Critical couplings of the well e^(−√r)/r in four dimensions, from Birman–Schwinger traces

In the continuum in four dimensions, H = −∇² − g v(r) (ħ = 1, mass ½), with v(r) = e^(−√r)/r. Bound states with ℓ = 0 appear at couplings g₁ < g₂ < …. Bound the first two from the sums Tₙ = Σⱼ gⱼ⁻ⁿ, then repeat for ℓ = 1 and for ℓ = 2.

Bounds are rounded outwards (lower ones down, upper ones up). Percentages come from the printed numbers.

At zero energy the radial function is f, with f″ + 3f′/r = −g v f and f(0) = 1. It decays when the Jost function D(g) = f(∞) vanishes. Expanding f = Σ(−g)ⁿfₙ gives f₀ = 1 and fₙ₊₁(r) = ∫₀^r s v(s) [1 − (s/r)²] fₙ(s) ds/2, and these nested integrals were enclosed with piecewise Taylor polynomials in 0.4 s. With D = Σ(−g)ⁿdₙ:

d₁ = ∫ r v dr/2 = 1
d₂ ≈ 0.4111692, d₃ ≈ 0.09520578, d₄ ≈ 0.01426630, d₅ ≈ 0.001500955, d₆ ≈ 0.0001170937

Decimals are shown rounded, and later steps use unrounded values. D is the determinant Π(1 − g/gⱼ) of a positive kernel, so T₁ = d₁, T₂ = d₁T₁ − 2d₂, and so on by Newton's identities:

T₂ ≈ 1.000000 − 0.8223383 ≈ 0.1776617
T₃ ≈ 0.17766167 − 0.41116917 + 0.28561733 ≈ 0.05210983
T₄ ≈ 0.05210983 − 0.07304900 + 0.09520578 − 0.05706522 ≈ 0.01720139
T₅ ≈ 0.005928323, T₆ ≈ 0.002080618

Positivity means Tₙ^(−1/n) < g₁ < Tₙ₋₁/Tₙ. By Bonferroni's inequalities, the first zero of D cut off at order n is a lower bound for odd n and an upper one for even n. A validated node count gives 2.80539 < g₁ < 2.80540, and brackets give each printed bound's relative error, from the middle of that interval.

n | Tₙ^(−1/n) | Tₙ₋₁/Tₙ | zero at order n
1 | 1.00 (64%) | none | 1.00 (64%)
2 | 2.37 (16%) | 5.63 (101%) | none
3 | 2.67 (4.8%) | 3.41 (22%) | 1.74 (38%)
4 | 2.761 (1.6%) | 3.03 (8.0%) | none
5 | 2.788 (0.62%) | 2.902 (3.4%) | 2.44 (13%)
6 | 2.7987 (0.24%) | 2.850 (1.6%) | none

Four traces also define a 2×2 Ritz problem, (T₁ − gT₂)(T₃ − gT₄) = (T₂ − gT₃)², or g² − 23.32246g + 60.32465 = 0. Its roots G₁ ≈ 2.96298 and G₂ ≈ 20.359 give g₁ ≤ 2.97, 1.4 times closer than T₃/T₄, and g₂ ≤ 20.4. Taking G₂⁻⁴ ≈ 5.82×10⁻⁶ out of T₄ raises that trace's bound from 2.76127 to g₁ ≥ 2.76150, which removes 0.52% of its error. Taking G₁⁻³ ≈ 0.038443 out of T₃ gives g₂ ≥ 4.18, which is 27% below the node count's g₂ ≈ 5.7353.

For ℓ = 1, the kernel is [1 − (s/r)⁴]/4:
d₁ = ∫ r v dr/4 = 1/2 = 0.5
d₂ ≈ 0.1134552, d₃ ≈ 0.01567327, d₄ ≈ 0.001491416
T₂ ≈ 0.2500000 − 0.2269105 ≈ 0.02308950
T₃ ≈ 0.011544751 − 0.056727625 + 0.047019807 ≈ 0.001836933
T₄ ≈ 0.00091846666 − 0.00261962511 + 0.00783663458 − 0.00596566305 ≈ 0.0001698131
Then g² − 77.74346g + 705.0108 = 0, so 8.76 ≤ g₁ ≤ 10.49 and, from T₄, 10.3 ≤ g₂ ≤ 67.3.

For ℓ = 2, the kernel is [1 − (s/r)⁶]/6:
d₁ = ∫ r v dr/6 = 1/3 ≈ 0.3333333
d₂ ≈ 0.05210689, d₃ ≈ 0.005106076, d₄ ≈ 0.0003537330
T₂ ≈ 0.111111111 − 0.104213771 ≈ 0.006897340
T₃ ≈ 0.0022991134 − 0.0173689618 + 0.0153182279 ≈ 0.0002483795
T₄ ≈ 0.00008279318 − 0.00035939892 + 0.00170202532 − 0.00141493203 ≈ 0.00001048755
Then g² − 167.4866g + 3308.962 = 0, so 17.5 ≤ g₁ ≤ 22.9 and, from T₄, 19.5 ≤ g₂ ≤ 145.

In these two cases node counts give g₁ ≈ 9.2785 and 19.441, and g₂ ≈ 14.055 and 26.064, so g₂/g₁ goes from 2.04 to 1.51 and 1.34. Bargmann's 1/T₁ now falls short of g₁ by 78% and 85%, and T₂^(−1/2) by 29% and 38%. These intervals don't order the second ℓ = 0 level and the first ℓ = 2 level, which the node count puts at g ≈ 5.7353 and 19.441.